Exact dimer ground states of a spin-(½, ½, 3/2) chain with one dimer and a lone spin per cell

Each cell n ∈ ℤ has spins aₙ, bₙ and cₙ of lengths ½, ½ and 3/2 (ħ = 1), in that order. With Tₙ = aₙ + bₙ,

H = D + λV, D = Σₙ 0.5 Tₙ², V = Σₙ [bₙ·Tₙ₊₁ + 2 cₙ·Tₙ + 2 aₙ₊₁·Tₙ].

Singlets on these dimers have energy 0. Bracket the range −λ₋ ≤ λ ≤ λ₊ in which no state is lower.

Bounds are rounded outwards (lower ones down, upper ones up), but values after ≈ are rounded to the nearest. Percentages come from the printed bounds.

If C is a spin, or a sum of spins, outside a dimer of total spin T, and has length at most ℓ, then −r T²/2 ≤ C·T ≤ ℓ T²/2, with r = 1 for ℓ = ½ and ℓ + 1 otherwise, the triplet being the worst case. H ≥ 0 as long as each dimer's term in D pays for its terms in λV.

For λ > 0, the terms of V, grouped by dimer, obey (bₙ₋₁ + cₙ + aₙ₊₁)·Tₙ + (cₙ + aₙ₊₁)·Tₙ ≥ −(7/2 + 3) Tₙ²/2, so λ₊ ≥ 2/13. H is also the sum of the translates of

0.5 T₂² + λ[b₁·T₂ + 2 c₂·T₂ + 2 a₃·T₂],

which on b₁…a₃ first turns negative at |λ| = 0.1566 for total spin 0, 0.1566 for 1, 0.1566 for 2 and 0.1566 for 3 (and no sooner for any other), so λ₊ ≥ 0.156.

Any state with ⟨λV⟩ < 0 wins once |λ| > ⟨D⟩/|⟨V⟩|. Trial states that gained little or nothing are left out. As a product state that repeats every two cells, couple c₁ + a₂ (spin 2) with b₁ to total spin 3/2, pointing down, so that ⟨b₁·c₁⟩ = −9/8, ⟨b₁·a₂⟩ = −3/8, ⟨cᶻ₁⟩ = −27/20, ⟨aᶻ₂⟩ = −9/20 and ⟨bᶻ₁⟩ = 3/10; likewise c₂ + a₃ with b₂, pointing up. Per cell this has ⟨D⟩ = 177/200 and ⟨V⟩ = −1017/200, so λ₊ ≤ 59/339 ≈ 0.1740. The best state of a finite run, with singlets and unpolarized lone spins elsewhere, gives λ₊ ≤ 0.1725 on a₁…b₃ (total spin 0) and 0.1696 on a₁…c₃ (½). Matrix-product states of bond dimension χ give λ₊ ≤ 0.9547/5.8349 ≤ 0.1637 (χ = 4), 0.9217/5.6889 ≤ 0.1621 (χ = 8) and 0.8879/5.5083 ≤ 0.1612 (χ = 16). Sharing each term among its copies in a cluster, equally or optimally, gives these lower bounds on λ₊:

best cluster tried of each length | equal shares | optimized | short of 0.1612 by | time
a₁…b₂ | 0.094 | 0.145 | 10% | 0.02 s
b₁…a₃ | 0.1565 | 0.1565 | 2.9% | 0.02 s
a₁…a₃ | 0.1527 | 0.1567 | 2.8% | 0.04 s
c₁…a₄ | 0.1527 | 0.1567 | 2.8% | 0.1 s
b₁…a₄ | 0.1571 | 0.1573 | 2.4% | 0.6 s
a₁…a₄ | 0.1546 | 0.1582 | 1.9% | 6 s

So 0.1582 ≤ λ₊ ≤ 0.1612. The lower bound comes from the row a₁…a₄, and the upper from the state with χ = 16, by separate certificates that are not printed.

For λ < 0, the terms of −V, grouped by dimer, obey −(bₙ₋₁ + cₙ + aₙ₊₁)·Tₙ − (cₙ + aₙ₊₁)·Tₙ ≥ −(5/2 + 2) Tₙ²/2, so λ₋ ≥ 2/9.

As a product state that repeats every cell, point a₁, b₁, c₁ up. Per cell this has ⟨D⟩ = 1 and ⟨V⟩ = 9/2, so λ₋ ≤ 2/9 ≈ 0.2222. So λ₋ = 2/9 exactly.